Moment hierarchy for the spin-1/2 Heisenberg model on the doubly decorated diamond lattice, J = (−1, 0.2)

Spins 1/2 sit on the infinite diamond lattice with two extra sites in a row on every bond. Its 3D cell has ten sites (A1, A2, B1 to B8), and B3(0,−1,0) is B3 shifted by (0,−1,0) cells. Each cell's twelve bonds form two symmetry classes:
class 1, J₁ = −1: A1–B1, A1–B2, A1–B5, A1–B7, A2–B3(0,−1,0), A2–B4, A2–B6, A2–B8 (making four-arm stars)
class 2, J₂ = 0.2: B1–B3, B2–B4, B5–B6(1,0,0), B7–B8(0,0,−1) (making dimers)
H = Σ J Sᵢ·Sⱼ counts each bond once, with ħ = 1. Bound the ground-state energy per site, e.

Bounds and proved ranges are rounded outwards (lower ends down, upper ends up), and a tiny safety margin can shift even round values. Gaps and percentages come from the printed numbers.

Let c₁, c₂ be the means of ⟨S·S⟩ over each class. Then e = −0.8 c₁ + 0.08 c₂. Adding angular momenta shows −c₁ ≥ −1/4 on a bond and c₂ ≥ −3/4 on a bond. Multiplying by 0.8 and 0.08 and summing gives e ≥ −0.2600.

Any state bounds e from above. These repeat a unit along the given cell vectors, perhaps with commuting or disjoint gates on top, so that interval arithmetic can evaluate them on the infinite lattice.
optimized unit | repeated by | e ≤
ten unentangled spins | (1,0,0) (0,1,0) (0,0,1) | −0.22 + 10⁻⁶
ten spins with 12 commuting gates exp(−iθSᶻSᶻ), one a bond, in local axes | (1,0,0) (0,1,0) (0,0,1) | −0.2239
one 10-site cluster | (1,0,0) (0,1,0) (0,0,1) | −0.2214
one 10-site cluster joined by two 4-site and one 2-site gate | (1,0,0) (0,1,0) (0,0,1) | −0.2250

The matrix ⟨P†Q⟩ over any list of operators is positive semidefinite in every state. A ground state averaged over symmetries keeps its energy, so entries can be equated under translations and 48 point operations, and many vanish or coincide by spin symmetries and time reversal. Optimizing over the remaining entries, or moments, is a semidefinite program, whose dual certificate is verified in interval arithmetic. Lists are centred on A1 and B1, with 1 included, and reach is the sum of an operator's sites' distances from the centre, in bonds. For example, with A1, B1, B2 as sites 0 to 2, the matrix's real part, summed over components, includes
P \ Q | S₀ | S₁ | S₂ | iS₀×S₁ | iS₀×S₂
S₀ | 3/4 | c₁ | c₁ | −c₁ | −c₁
S₁ | c₁ | 3/4 | ⟨S₁·S₂⟩ | c₁ | 0
S₂ | c₁ | ⟨S₁·S₂⟩ | 3/4 | 0 | c₁
iS₀×S₁ | −c₁ | c₁ | 0 | 3/8 − (1/2)c₁ | (1/2)⟨S₁·S₂⟩
iS₀×S₂ | −c₁ | 0 | c₁ | (1/2)⟨S₁·S₂⟩ | 3/8 − (1/2)c₁

rung | operators added (how many at each centre) | moments | e ≥ | relative gap to −0.2250 | uncertified c₁, c₂ | seconds
1 | Sᵢ to reach 1 (5+3) | 4 | −0.6601 | 193% | 0.75, −0.75 | <0.1
2 | Sᵢ to reach 8 (121+103) | 125 | −0.6601 | 193% | 0.75, −0.75 | 0.3
3 | Sᵢ·Sⱼ on bonds to reach 15 (120+102) | 262 | −0.2499 | 11% | 0.25, −0.63 | 0.8
4 | Sᵢ×Sⱼ on bonds to reach 13 (84+66) | 448 | −0.2318 | 3.0% | 0.24, −0.46 | 2
5 | rank-2 SᵢSⱼ on bonds to reach 13 (84+66) | 448 | −0.2318 | 3.0% | 0.24, −0.46 | 3
6 | products of spins two steps apart to reach 6 (78+69) | 832 | −0.2295 | 2.0% | 0.24, −0.43 | 5
7 | three-spin products to reach 8 (56+68) | 1263 | −0.2282 | 1.4% | 0.24, −0.41 | 8
8 | Sᵢ×Sⱼ on bonds to reach 15 (120+102); rank-2 SᵢSⱼ on bonds to reach 15 (120+102); products of spins two steps apart to reach 12 (294+267); three-spin products to reach 14 (200+176) | 3019 | −0.2281 | 1.4% | 0.24, −0.41 | 52
Rank 2 is the symmetric traceless part of the tensor product, and pairs two steps apart get all three products. Three-spin products live on connected triples, as Sᵢ(Sⱼ·Sₖ) and Sᵢ·(Sⱼ×Sₖ). The levels of a bond require −c₁ ≥ −0.25, but rungs 1 and 2 have −0.75 and −0.75. Rung 3 has −0.25.

Starting from rung 7's −0.2282, each group of operators is either dropped or extended by one shell, and the extensions' gains were used to choose rung 8:
operators | e ≥ if dropped | next reach (how many) | moments | e ≥ if extended
Sᵢ | −0.2295 | not run | – | –
Sᵢ·Sⱼ on bonds | −0.2282 | not run | – | –
Sᵢ×Sⱼ on bonds | −0.2298 | 15 (120+102) | 1410 | −0.2282
rank-2 SᵢSⱼ on bonds | −0.2282 | 15 (120+102) | 1410 | −0.2282
products of spins two steps apart | −0.2294 | 8 (150+105) | 1446 | −0.2282
three-spin products | −0.2295 | 9 (104+92) | 1487 | −0.2282
Dropping Sᵢ×Sⱼ on bonds costs most, 0.0016 or 50% of that rung's gap. Adding Sᵢ·Sⱼ on bonds gained 0.4102 at first, but none of that is lost by dropping them now.

Rung 8 raises the −0.2600 worked out above to −0.2281, with a separate certificate that isn't printed. So −0.2281 ≤ e ≤ −0.2250, which is 0.0050 to 0.0081 below the unentangled state's −0.22. Quantum Monte Carlo on 640 sites at temperature 1/40 gives an uncertified −0.2253 ± 0.0001, 90% of the way from the lower bound to the upper. Minimizing and maximizing a mean under rung 7 and e ≤ −0.2250 bounds it too.
symmetry-averaged mean | rung 8, uncertified | best trial state | proved range
c₁ | 0.244 | 0.244 | ≥ 0.231
c₂ | −0.409 | −0.372 | −0.502 to −0.314
S·S on A1–B3 (2 steps) | −0.301 | not run | −0.337 to −0.256
S·S on A1–A2 (3 steps) | −0.287 | not run | −0.344 to −0.204
S·S on A1–B6 (4 steps) | −0.264 | not run | −0.307 to −0.181

At other values of J₂, rung 7 and a state with commuting gates, its repeating unit and angles chosen afresh for each row, give these bounds, beside the rung's uncertified means:
J₂ | e ≥ | e ≤ | relative gap | c₁ | c₂ | S·S on A1–B3
−0.4 | −0.2401 | −0.2399 | 0.083% | 0.25 | 0.25 | 0.25
−0.2 | −0.2201 | −0.2199 | 0.091% | 0.25 | 0.25 | 0.25
0 | −0.2001 | −0.1999 | 0.10% | 0.25 | −0.07 | −0.07
0.4 | −0.2652 | −0.2555 | 3.8% | 0.23 | −0.51 | −0.30
0.6 | −0.3090 | −0.2938 | 5.2% | 0.21 | −0.58 | −0.28
1 | −0.4080 | −0.3852 | 5.9% | 0.19 | −0.65 | −0.25